Stretching zero-point energy of the chloromethyl anion

Consider the 3 bonds of the chloromethyl anion (SMILES [CH2-]Cl), leaving out all other motion: 1 is C–Cl (1.973 Å, a = 1.71 Å⁻¹); 2 and 3 are C–H (1.105 Å, a = 2.06 Å⁻¹). With Δrᵢ a bond's extension and aᵢ its Morse parameter, let xᵢ = aᵢΔrᵢ ∈ ℝ, pᵢ = −i∂/∂xᵢ and yᵢ = 1 − exp(−xᵢ). Wilson's kinetic matrix and B3LYP/def2-TZVPPD force constants, rounded and without couplings under 0.4%, give symmetric matrices g and f. In cm⁻¹, H = p·gp + y·fy, with

p·gp = 5.52p₁² + 76.9(p₂² + p₃²) − 1.4(p₁p₂ + p₁p₃) − 2.7p₂p₃,
y·fy = 10900y₁² + 27500(y₂² + y₃²) − 240(y₁y₂ + y₁y₃).

Bound its lowest eigenvalue E. All claims are about this model, not about experiment.

Bounds, including any figure marked "at least", are rounded outwards (lower ones down, upper ones up); within lower bounds, ε and d·η/2 are rounded up, and the bonds' energies down, while the full N is shrunk slightly. The percentages below come from the printed numbers.

Uncoupled, each bond would be a Morse oscillator with energy √(gᵢᵢfᵢᵢ) − gᵢᵢ/4, in all 243.9117 + 2·1434.9930 = 3113.8977. Since |2gᵢⱼpᵢpⱼ| ≤ ε(gᵢᵢpᵢ² + gⱼⱼpⱼ²) for ε = |gᵢⱼ|/√(gᵢᵢgⱼⱼ), and likewise for f, paying for the cross terms leaves the shares (0.932, 0.948, 0.948) of the gᵢᵢ and (0.986, 0.993, 0.993) of the fᵢᵢ. So E ≥ 233.85 + 2·1392.71 = 3019.27, and with one quantum in bond 1 the next level is at least 3479.26.

Completing a square with any vector field F(x) gives p·gp ≥ div F − F·g⁻¹F. Take F = N(y − η) for a matrix N with diagonal d, so that div F = Σdᵢ(1 − yᵢ), and put η = f⁻¹d/2. What remains is a quadratic form, and

E ≥ tr N − d·η/2 whenever f − Nᵀg⁻¹N ⪰ 0.

For N = diag(220.8, 1428.8, 1428.8) that matrix has the pivots 2050, 706, 2.32, and E ≥ 3078.4 − 38.37. The choice N = √(gf) makes the matrix vanish. Its trace is half the sum of the harmonic frequencies 489.9, 2883.1, 2933.9, which before their rounding is at least 3153.4587. It has d = (245.16, 1454.15, 1454.15) and η = (0.0118, 0.0265, 0.0265), whose unrounded values give d·η/2 ≤ 39.9715. A rounded version that passes the test exactly is N = [245.15, −11.81, −11.81; −9.9, 1454.13, −12.78; −9.9, −12.78, 1454.13], which gives 3113.439.

From above, take the product of exp(−bᵢ(1 − mᵢ)xᵢ + bᵢyᵢ), with b = (44.44, 18.91, 18.91) and means ⟨y⟩ = m = (0.0118, 0.0265, 0.0265). Its energy is 1536.850 (kinetic) + 1536.909 (variances) + 39.991 (m·fm). Ritz's method multiplies it by polynomials in y. Each distance below is to the best opposite bound, 3113.488695 or 3113.488702, relative to the anharmonic correction 39.9715.

method | bound | distance | time
N diagonal | ≥ 3040.03 | 184% | 20 ms
N full (9 entries) | ≥ 3113.4872 | 0.0038% | 5 ms
degree 0 (1 function) | ≤ 3113.76 | 0.68% | 20 ms
degree 2 (10 functions) | ≤ 3113.4940 | 0.013% | 20 ms
degree 4 (35 functions) | ≤ 3113.488716 | 5.3×10⁻⁵% | 20 ms
degree 6 (84 functions) | ≤ 3113.488702 | 1.8×10⁻⁵% | 30 ms

Temple's inequality, with the variance 0.002231 at degree 6 and the next level's bound 3479.26, gives E ≥ 3113.488695. That beats the full N. So 3113.488695 ≤ E ≤ 3113.488702 for the chloromethyl anion, and the uncoupled value is too high by at least 0.40.

Forcing some entries of N to zero, and maximizing its trace again, shows what the 2 kinds of pair with the largest |NᵢⱼNⱼᵢ| are worth; the loss is the fall in the lower bound. Couplings are relative to the geometric mean of the diagonal, and the correlation of the y's is the Ritz state's.

pairs | bonds | in g | in f | correlation | loss
(2,3) | C–H, C–H | −0.018 | 0 | −0.009 | 25
(1,2) (1,3) | C–Cl, C–H | −0.034 | −0.007 | −0.010 | 34

For other masses, recalculate the full N, and the Ritz value at degree 6 with b and m adapted to the new g. A deuteron on bond 2 makes g₂₂ = 41.44 and 2735.5319 ≤ E ≤ 2735.5341.

Gaps and ratios use the printed bounds unless stated. Intermediate decimals and uncertified values are each rounded from full precision. The final lower bound is from Temple's inequality. The rounded N that is printed proves less.